Shooting with a truncated series for a quadratic-plus-quartic potential in four dimensions

(a) A particle in four dimensions has H = −∇² + V with V = 9r⁴ + 4r² (ħ²/2m = 1). E₀ is its lowest energy with angular momentum ℓ = 1. Enclose E₀ with a few terms of a Taylor series.
(b) As in (a), with V = 9r⁴ + 9r².

(a) Writing ψ = rYf(r), with Y a spherical harmonic, makes f a radial function in 6 dimensions, with ∇²f = f″ + 5f′/r and weight r⁵.

Solve (H − E)Pφ = 0 by a series P = Σcₙrⁿ with c₀ = 1, and cut it off, leaving (H − E)Pφ = Rφ. If P > 0 and R ≥ 0, Barta's inequality gives E₀ ≥ E. If R ≤ 0 up to a first zero of P, then Pφ cut off there is a trial state, and E₀ ≤ E.

With E = 20 and φ = e^(−11r²/4), n(n + 4)cₙ = (11n − 9)cₙ₋₂ − (105/4)cₙ₋₄ + 9cₙ₋₆. So c₂ = 13/12 and c₄ = (455/12 − 105/4)/32 = 35/96. Stopping there,
  P = 35r⁴/96 + 13r²/12 + 1 > 0
  R = 105r⁸/32 + 23r⁶/128 + 43r⁴/32 ≥ 0
so E₀ ≥ 20.

With E = 22 and φ = e^(−2r²), n(n + 4)cₙ = (8n − 14)cₙ₋₂ − 12cₙ₋₄ + 9cₙ₋₆. So c₂ = 2/12 = 1/6 and c₄ = (3 − 12)/32 = −9/32. Stopping there,
  P(2) = 1 + 2/3 − 9/2 < 0
  −R = 81r⁸/32 − 39r⁶/8 + 41r⁴/16 = (81/32)r⁴(r² − 26/27)² + 31r⁴/144 ≥ 0 up to r = 2
so E₀ ≤ 22.

So 20.00 ≤ E₀ ≤ 22.00, a gap of 9.3% of the height above the bottom of the well. Numerically (uncertified) E₀ ≈ 21.392. On the same scale the lower bound misses it by 6.5%, and the upper by 2.8%.

(b) With E = 23 and φ = e^(−3r²), n(n + 4)cₙ = (12n − 11)cₙ₋₂ − 27cₙ₋₄ + 9cₙ₋₆. So c₂ = 13/12 and c₄ = (481/12 − 27)/32 = 157/384. Stopping there,
  P = 157r⁴/384 + 13r²/12 + 1 > 0
  R = 471r⁸/128 − 165r⁶/128 + 1801r⁴/384 = (471/128)r⁴(r² − 1)² + 777r⁶/128 + 97r⁴/96 ≥ 0
so E₀ ≥ 23.

With E = 25 and φ = e^(−3r²), n(n + 4)cₙ = (12n − 13)cₙ₋₂ − 27cₙ₋₄ + 9cₙ₋₆. So c₂ = 11/12, c₄ = (385/12 − 27)/32 = 61/384 and c₆ = (3599/384 − 99/4 + 9)/60 = −2449/23040. Stopping there,
  P(3) = 1 + 33/4 + 1647/128 − 198369/2560 < 0
  −R = 2449r¹⁰/2560 − 11007r⁸/2560 + 112007r⁶/23040 = (2449/2560)r⁶(r² − 9/4)² + 27r⁸/5120 + 6791r⁶/368640 ≥ 0 up to r = 3
so E₀ ≤ 25.

So 23.00 ≤ E₀ ≤ 25.00, a gap of 8.1% of the height above the bottom of the well. Numerically (uncertified) E₀ ≈ 24.635. On the same scale the lower bound misses it by 6.6%, and the upper by 1.5%.